Building the Kantorovich potential of four electrons on 10 sites of a Lieb lattice

A finite lattice model has four electrons, at most one per site. The sites are A (0,0), B (1,0), C (2,0), D (1,1), E (3,1), F (1,2), G (2,2), H (3,2), J (4,2), K (3,3):

  A B C
    D   E
    F G H J
        K

The Coulomb pair energy 60/r is rounded to w = 60, 42, 30, 27, 21, 20, 19, 17, 14, 13 at squared distances r² = 1, 2, 4, 5, 8, 9, 10, 13, 18, 20. The mean occupations are ρ = A 0.25, B 0.2, C 0.2, D 0.35, E 0.25, F 0.65, G 0.55, H 0.45, J 0.35, K 0.75. A plan is a mixture of configurations (lists of occupied sites) with these means, and V is the least mean repulsion of any plan. No quantum state with these occupations has less.

The pair energies are
   B  C  D  E  F  G  H  J  K
A 60 30 42 19 27 21 17 13 14
B    60 60 27 30 27 21 17 17
C       42 42 27 30 27 21 19
D          30 60 42 27 19 21
E             27 42 60 42 30
F                60 30 20 27
G                   60 30 42
H                      60 60
J                         42

Given any potential u on the sites, call a configuration's repulsion minus its sum of u its net energy. If c is the lowest of the 210 net energies, averaging gives V ≥ c + Σ u_i ρ_i. Start from the Fermi–Amaldi potential, 3/4 of Σ_{j≠i} w_ij ρ_j, rounded: u = A 67, B 88, C 84, D 101, E 100, F 90, G 112, H 118, J 87, K 81. The lowest are ACGJ, BFHJ, with c = 145 − 67 − 84 − 112 − 87 = −205, so V ≥ −205 + 375.9 = 170.9.

If every lowest configuration has at most k electrons in a set S, but ρ(S) > k, raising u on S by δ gains δ(ρ(S) − k), until a fuller configuration ties. Each step scans many sets for an S with a large gain. It lists the configurations that are lowest, then one that ties with them soonest and its present net energy. A site written twice counts double, and is raised by 2δ.
1. S = DFGHK has ρ = 2.75 but gets at most 2 from ACGJ, BFHJ. BFHK has 3 there, at 185 − 88 − 90 − 118 − 81 = −192, so δ = 13. Now u = (67, 88, 84, 114, 100, 103, 125, 131, 87, 94), c = −231, V ≥ 180.65.
2. S = ACEFGJK has ρ = 3 but gets 2 from BFHJ, BFHK. ACFH has 3 there, at 158 − 67 − 84 − 103 − 131 = −227, so δ = 4. Now u = (71, 88, 88, 114, 104, 107, 129, 131, 91, 98), c = −239, V ≥ 184.65.
3. S = FG has ρ = 1.2 but gets 1 from ACFH, BEFK, BFHJ, BFHK. BFGJ has 2 there, at 184 − 88 − 107 − 129 − 91 = −231, so δ = 8. Now u = (71, 88, 88, 114, 104, 115, 137, 131, 91, 98), c = −247, V ≥ 186.25.
4. S = CEFGHJK has ρ = 3.2 but gets 3 from ACFH, BEFK, BFGJ, BFHJ, BFHK. CFGJ has 4 there, at 188 − 88 − 115 − 137 − 91 = −243, so δ = 4. Now u = (71, 88, 92, 114, 108, 119, 141, 135, 95, 102), c = −259, V ≥ 187.05.
5. S = AJK has ρ = 1.35 but gets 1 from ACFH, BEFK, BFGJ, BFHJ, BFHK, CFGJ. AEFK has 2 there, at 144 − 71 − 108 − 119 − 102 = −256, so δ = 3. Now u = (74, 88, 92, 114, 108, 119, 141, 135, 98, 105), c = −262, V ≥ 188.1.
6. S = EGH has ρ = 1.25 but gets 1 from ACFH, AEFK, BEFK, BFGJ, BFHJ, BFHK, CFGJ, DGJK. DEGK has 2 there, at 207 − 114 − 108 − 141 − 105 = −261, so δ = 1. Now u = (74, 88, 92, 114, 109, 119, 142, 136, 98, 105), c = −263, V ≥ 188.35.
7. S = AEFGGHHJK has ρ = 4.25 but gets at most 4 from ACFH, AEFK, BEFK, BFGJ, BFHJ, BFHK, CFGJ, DEGK, DGJK. AEGK has 5 there, at 168 − 74 − 109 − 142 − 105 = −262, so δ = 1. Now u = (75, 88, 92, 114, 110, 120, 144, 138, 99, 106), c = −267, V ≥ 188.6.
8. S = ACDEFFGGHHJKK has ρ = 6.2 but gets at most 6 from ACFH, AEFK, AEGK, AFGJ, BFGJ, BFHJ, BFHK, CFGJ, DEGK, DGJK. CFHK has 7 there, at 190 − 92 − 120 − 138 − 106 = −266, so δ = 1. Now u = (76, 88, 93, 115, 111, 122, 146, 140, 100, 108), c = −273, V ≥ 188.8.
9. S = EHJ has ρ = 1.05 but gets 1 from ACFH, AEFK, AEGK, AFGJ, BFHK, CFGJ, CFHK, DEGK, DGJK. BFHJ has 2 there, at 178 − 88 − 122 − 140 − 100 = −272, so δ = 1. Now u = (76, 88, 93, 115, 112, 122, 146, 141, 101, 108), c = −274, V ≥ 188.85.
10. S = ADEFGHHJK has ρ = 4.05 but gets at most 4 from ACFH, AEFK, AEGK, AFGJ, BFHJ, BFHK, CFGJ, CFHK, DEGK, DGJK. AFHJ has 5 there, at 167 − 76 − 122 − 141 − 101 = −273, so δ = 1. Now u = (77, 88, 93, 116, 113, 123, 147, 143, 102, 109), c = −278, V ≥ 188.9.

The lowest configurations can now be mixed into ρ, and such a plan attains the bound:
probability | configuration | repulsion | sum of u
0.25 | DEGK | 30 + 42 + 21 + 42 + 30 + 42 = 207 | 485
0.2 | AFGJ | 27 + 21 + 13 + 60 + 20 + 30 = 171 | 449
0.2 | BFHK | 30 + 21 + 17 + 30 + 27 + 60 = 185 | 463
0.2 | CFHK | 27 + 27 + 19 + 30 + 27 + 60 = 190 | 468
0.1 | DGJK | 42 + 19 + 21 + 30 + 42 + 42 = 196 | 474
0.05 | AFHJ | 27 + 17 + 13 + 30 + 20 + 60 = 167 | 445
Hence V = 0.25·207 + 0.2·171 + 0.2·185 + 0.2·190 + 0.1·196 + 0.05·167 = 188.9, which is 61.74 below the mean field, Σ_{i<j} w_ij ρ_i ρ_j = 250.64. Relative to that 61.74, the gap was 29% initially, 6.9% after step 2, 1.3% after step 5, 0.16% after step 8 and 0.081% after step 9.